Error bounds on the dipole moment μ_z of methyl methacrylate

Methyl methacrylate, C₅H₈O₂, has the SMILES C=C(C)C(=O)OC, whose order numbers its heavy atoms. Its heavy atoms are held planar, with these (x, y, z) in Å and their images under x → −x: C1 (0, −1.45, 1.28), C2 (0, −0.14, 1.01), C3 (0, 0.93, 2.07), C4 (0, 0.37, −0.39), O5 (0, 1.56, −0.68), O6 (0, −0.61, −1.32), C7 (0, −0.16, −2.69), H on C1 (0, −2.19, 0.49), H on C1 (0, −1.81, 2.30), H on C3 (0.88, 1.58, 1.97), H on C3 (0, 0.49, 3.07), H on C7 (−0.89, 0.45, −2.89), H on C7 (0, −1.06, −3.29). π means odd in x. Ĥ is the Coulomb Hamiltonian of 8 of its 10 valence π electrons (46 electrons in all are frozen) in 8 orbitals: π₂² π₃² π₄² π₅² of Hartree–Fock (RHF) in cc-pVDZ, and the 4 virtual π combinations closest to the STO-3G space. Its rounded integrals define a finite-basis problem, not the continuum one. Energies are in mEh, with totals counted from E(RHF) = −343.743 Eh. The Fock levels are π₂ −575 (35% each on C3 and H), π₃ −534 (29% on H), π₄ −454 (44% on O6), π₅ −375 (45% on C1), π₆ 191 (34% on C1), π₇ 358, π₈ 623 (52% on H) and π₉ 654. Percentages are uncertified weights of orbitals on atoms (all H together) and, below, of vectors in excitations i → a of the RHF determinant (only the largest are listed).

ψ is the lowest of 1764 ¹A′ states (in Cs), and A is the dipole moment μ_z, Σqz over all charges q, about the centre of nuclear charge (in D). Operators are projected on these states. Enclose ⟨A⟩ in ψ from the means E, a and standard deviations σ, Δ of Ĥ, A in trial states φ: Ritz vectors in the Hartree–Fock determinant's Krylov spaces. A sharp floor under the second level may be used. Bounds are rounded outwards. Widths are taken from the printed bounds; other table entries, intermediate steps and diagnostics use unrounded values.

As an exception, ratios quoted in the text come from the printed numbers. Bounds on sin θ and the margin after ± are rounded up, and the worst-case cos θ down.

The one-electron matrix of A has the rounded eigenvalues −10.6, −10, −6.8, −5.3, 1.8, 3, 9.9, 12.9, and the frozen electrons add 5.7. Filling the unrounded ones from either end with 4 pairs gives A₋ = −60 ≤ A ≤ A₊ = 62. Shell by shell, RHF gives 5.693 (frozen electrons) − 2×5.322 (π₂) + 2×3.082 (π₃) + 2×5.272 (π₄) − 2×5.863 (π₅) ≈ 0.03. The determinant's Δ² = 2×1.45² (π₅ → π₆) + 2×1.01² (π₃ → π₆) + 2×0.827² (π₄ → π₈) + 2×0.702² (π₅ → π₇) + 2×0.513² (π₄ → π₇) + 2×0.390² (π₂ → π₉) + … ≈ 3.23², and its σ² = 233² is 10% π₅² → π₆², 8.9% π₂² → π₉² and 8.9% π₅² → π₆ π₇. The second ¹A′ level (49% π₅ → π₆), rounded down, is β = 328. A verified Cholesky factorization of Ĥ − β plus a rank-one term proves that only ψ lies below it (this step needs the whole matrix, and is not timed below).

Write ψ = φ cos θ + χ sin θ, with χ ⊥ φ. Any admixture of levels above β adds to the spread of φ's energy, so (Temple, Eckart) tan θ ≤ σ/(β − E), which for Krylov 2 is 98.77/(328 + 45.4): at worst, sin θ = 0.2558 and cos θ = 0.9667. If B ⪰ 0 has mean b in φ, Cauchy–Schwarz gives ⟨B⟩ ≥ ⟨ψ|B|φ⟩²/b ≥ (b cos θ − Δ sin θ)²/b for a positive bracket (Weinhold). Here a = 0.009 and Δ = 3.185. For B = A + 60 the bracket is 60.0×0.9667 − 3.185×0.2558 = 57.2, so ⟨A⟩ ≥ −60 + 57.2²/60.0 ≈ −6. For B = 62 − A the bracket is 62.0×0.9667 − 3.185×0.2558 = 59.1, so ⟨A⟩ ≤ 62 − 59.1²/62.0 ≈ 6. Without Δ, the bound a ± (A₊ − A₋) sin θ = 0.009 ± 31.2 is 5.2 times as wide.

The same steps for each trial state, with the milliseconds taken to find it, give:
φ | dimension | ms | E | σ | a | Δ | sin θ ≤ | lower | upper
RHF | 1 | <0.1 | 0.0 | 233 | 0.03 | 3.23 | 0.580 | −24 | 24
Krylov 2 | 2 | 3 | −45.4 | 98.8 | 0.009 | 3.18 | 0.256 | −6 | 6
Krylov 4 | 4 | 6 | −53.7 | 24.2 | −0.1 | 3.13 | 0.0634 | −0.8 | 0.6
Krylov 6 | 6 | 8 | −54.2 | 9.56 | −0.13 | 3.11 | 0.0251 | −0.33 | 0.06
Krylov 8 | 8 | 11 | −54.2 | 3.66 | −0.15 | 3.10 | 0.00959 | −0.22 | −0.08
Krylov 12 | 12 | 16 | −54.2 | 0.300 | −0.1609 | 3.10 | 0.000784 | −0.1659 | −0.1560
Krylov 16 | 16 | 21 | −54.2 | 0.0267 | −0.16098 | 3.10 | 6.98×10⁻⁵ | −0.16142 | −0.16054

The RHF value, 0.031509, is first excluded by Krylov 8, and Krylov 16 proves that correlation in this space lowers ⟨A⟩ by 0.19204 to 0.19293 D. ⟨A⟩ is negative, as Krylov 8 is the first to prove; RHF has it wrong. The width at Krylov 16 is 0.46% of 0.193, the distance from RHF's 0.032 to the uncertified true −0.161.

Diagonalization (uncertified) gives E₀ = −54.21 and ⟨A⟩ = −0.160980, and locates the slack. For some of the trial states, the table compares the bound on sin θ that an exact E₀ would allow with the true value, and then shows what the error χ is made of and how much it changes ⟨A⟩:
φ | E − E₀ | Eckart's √((E − E₀)/(β − E₀)) | true sin θ | χ | unsigned cosine of χ and (A − a)φ | linear term, sin 2θ ⟨χ, Aφ⟩ | ⟨A⟩ − a
Krylov 2 | 8.8 | 0.16 | 0.11 | 74% doubles | 0.26 | −0.17 | −0.17
Krylov 4 | 0.48 | 0.036 | 0.027 | 69% singles | 0.39 | −0.065 | −0.064
Krylov 6 | 0.063 | 0.013 | 0.0099 | 76% singles | 0.42 | −0.026 | −0.026
Krylov 8 | 0.0098 | 0.0051 | 0.0039 | 55% singles | 0.37 | −0.0088 | −0.0088
Krylov 12 | 5.2×10⁻⁵ | 0.00037 | 0.00024 | 45% singles | 0.027 | −3.9×10⁻⁵ | −4.0×10⁻⁵

At Krylov 4, the bound on sin θ is 2.3 times the truth: it allows for an error only 382 above E₀, while the root-mean-square excitation is 904.

With Krylov 16's sin θ ≤ 6.98×10⁻⁵, other observables are bounded too:
observable | range | RHF | a | Δ | lower | upper
occupation of π₆, the number of electrons in that orbital | [0, 2] | 0 | 0.067523 | 0.326 | 0.067477 | 0.067569
number of promoted electrons, the total occupation of the orbitals that RHF leaves empty | [0, 8] | 0 | 0.12107 | 0.483 | 0.12100 | 0.12114

Varying C4–O6 (moving its two sides rigidly), with new orbitals, Krylov 16 gives:
C4–O6 | β − E | σ | sin θ ≤ | range | a | Δ | lower | upper
1.20 Å | 404 | 0.0241 | 5.98×10⁻⁵ | [−61, 60] | −0.82986 | 2.99 | −0.83022 | −0.82950
1.35 Å | 382 | 0.0267 | 6.98×10⁻⁵ | [−60, 62] | −0.16098 | 3.10 | −0.16142 | −0.16054
1.50 Å | 369 | 0.0362 | 9.83×10⁻⁵ | [−60, 62] | 0.5013 | 3.14 | 0.5006 | 0.5019
1.60 Å | 364 | 0.0442 | 0.000122 | [−60, 63] | 0.9373 | 3.16 | 0.9365 | 0.9381

So ⟨A⟩ rises at each step from 1.20 Å to 1.60 Å, and it has opposite signs at 1.35 Å and 1.50 Å.